Frustrating spins 1/2 on a heptagonal bipyramid

All 9 sites have spin s = 1/2. H = Σ J Sᵢ·Sⱼ over 21 bonds:
J = 4 on 1–8, 1–9, 2–8, 2–9, 3–8, 3–9, 4–8, 4–9, 5–8, 5–9, 6–8, 6–9, 7–8, 7–9
J = −1 on 1–7, 3–4, 4–5, 5–6, 6–7
J = x on 1–2, 2–3
As x rises from 0, bound the first point x* at which the ground state's total spin changes.

Bounds are rounded outwards (lower ones down, upper ones up), and the intercepts and slopes of the states' lines are rounded up. Percentages come from the printed bounds.

Write H = A + xB. For x ≤ 0, Lieb–Mattis applies to the sublattices {1…7} and {8,9}, of spins 7×1/2 = 7/2 and 2×1/2 = 1, so S = 5/2. Let E be the lowest energy with S = 5/2, and F that of the other 4 sectors. Certified diagonalization (<0.1 s) gives, at x = 0:
S | multiplets | energy ≥ | slope ⟨B⟩ ≤
1/2 | 42 | −11.117 | −0.283
3/2 | 48 | −15.251 | −0.666
5/2 | 27 | −19.251 | 0.501
7/2 | 8 | −5.251 | 0.501
9/2 | 1 | 12.749 | 0.501

Split B into solvable pieces, with S(…) summing spins:
  S₂·S(1,3) ≥ −(1/2)×(1 + 1) = −1
So B ≥ −1. By Weyl, F ≥ −15.251 − x while E's state at x = 0 gives E ≤ −19.249 + 0.501x, so x* ≥ 3.998/1.501 ≥ 2.66.

E and F are concave, so they lie above their chords and below their states' lines ⟨A⟩ + x⟨B⟩. The spin holds while one of E's lines is under F's chords, and has changed once one of F's lines is under E's chords. A coarse scan first finds the spin changed at x = 3, so start there.
x = 3: E ≥ −17.751 with line −19.249 + 0.501x, and F ≥ −18.109 (S = 3/2) with line −15.129 − 0.992x.
  −19.249 + 0.501x minus F's chord is −3.998 at 0 and 0.363 at 3, so x* ≥ 3×3.998/4.361 ≥ 2.750.
  −15.129 − 0.992x minus E's chord is 4.122 at 0 and −0.354 at 3, so x* ≤ 3×4.122/4.476 ≤ 2.763.
x = 2.76: E ≥ −17.8701 with line −19.2499 + 0.5001x, and F ≥ −17.8707 (S = 3/2) with line −15.1329 − 0.9919x.
  −19.2499 + 0.5001x minus F's chord is −3.9989 at 0 and 0.001076 at 2.76, so x* ≥ 2.76×3.9989/3.999976 ≥ 2.7592.
  −15.1329 − 0.9919x minus E's chord is 4.1181 at 0 and −0.000444 at 2.76, so x* ≤ 2.76×4.1181/4.118544 ≤ 2.7598.

So 2.7592 ≤ x* ≤ 2.7598. The width is 0.022% of the lower end, and Weyl's bound reached 96.4% of that end. To first order in x, S = 3/2 would cross at (−15.251 + 19.251)/(0.501 + 0.666) ≈ 3.43. Classical spins start to cant near 2.76. Further diagonalization finds a ground state with S = 3/2 at x = 2.77, 3, 5 and 10.